Temple and Schur bounds for Cu₄ as a cubane

All 4 sites are Cu²⁺ (s = 1/2). H = Σ J Sᵢ·Sⱼ over 6 bonds (model values, cm⁻¹):
J = 50 on 1–4
J = 40 on 1–3, 2–3, 2–4, 3–4
J = 36 on 1–2
Bound E(S), the lowest energy of total spin S, and find the ground state's spin.

Bounds are rounded outwards (lower ones down, upper ones up), and the squared elements w and the terms of Schur's sum are rounded up. Errors and differences come from the printed numbers.

With S(…) summing spins, H is H₀ = 50 S₁·S₄ + 40 S(1,4)·S₃ + 40 S(1,3,4)·S₂ plus V = −4 S₁·S₂. If S(1,4) and S(1,3,4) have spins a and b, H₀ has Kambe's levels ε = 5 a(a+1) + 20 S(S+1) − 67.5. Also −4 S₁·S₂ ≥ −4×(1/2)×(1/2) = −1.

By Weyl, a sector's nth level is at least its nth ε − 1; ρ is this bound for n = 2. Its first Kambe state has ⟨H⟩ = η ≥ E, where each bond of V adds J × projection factors × the dot product of the groups it joins. V's squared elements w to other states follow from 6j symbols, and only nonzero ones are listed. Temple gives E ≥ η − Σw/(ρ − η) if η < ρ. The Schur complement gives E ≥ L if L < ρ and Σ w/(ε − 1 − L) ≤ η − L.

S = 1, 3 multiplets: (a, b) = (0, 1/2) at ε = −27.5, (1, 1/2) at −17.5, (1, 3/2) at −17.5.
  η = −27.5 + 0 = −27.5, and ρ = −18.5.
  To (1, 1/2) at −17.5: w = 4²×1/48 < 0.3334
  To (1, 3/2) at −17.5: w = 4²×1/6 < 2.667
  Temple: E ≥ −27.5 − 3.0004/9 ≥ −27.834.
  Schur: L = −27.822 works, as 0.3334/9.322 + 2.667/9.322 ≤ 0.0358 + 0.2861 = 0.3219 ≤ 0.322.

S = 0, 2 multiplets: (a, b) = (0, 1/2) at ε = −67.5, (1, 1/2) at −57.5.
  η = −67.5 + 0 = −67.5, and ρ = −58.5.
  To (1, 1/2) at −57.5: w = 4²×3/16 = 3
  Temple: E ≥ −67.5 − 3/9 ≥ −67.834.
  Schur: L = −67.822 works, as 3/9.322 ≤ 0.3219 ≤ 0.322.

Diagonalization certifies −27.7450 ≤ E(1) ≤ −27.7449. Errors from that upper end, relative to η − E ≈ −27.5 + 27.7449 = 0.2449, with Schur and Ritz keeping the lowest Kambe states exactly:
  Weyl: ≥ −28.5 (308%)
  Temple: ≥ −27.834 (36%)
  1 state: ≥ −27.822 (31%), ≤ −27.5 (100%)
Second-order perturbation theory, −27.5 − 0.3334/10 − 2.667/10 ≈ −27.800, is too low by 22% of η − E.

For other spins Weyl gives E(2) ≥ 61.5 from (1, 3/2). So S = 0 is lowest, by between −27.745 + 67.5 = 39.755 and −27.7449 + 67.822 = 40.0771 cm⁻¹.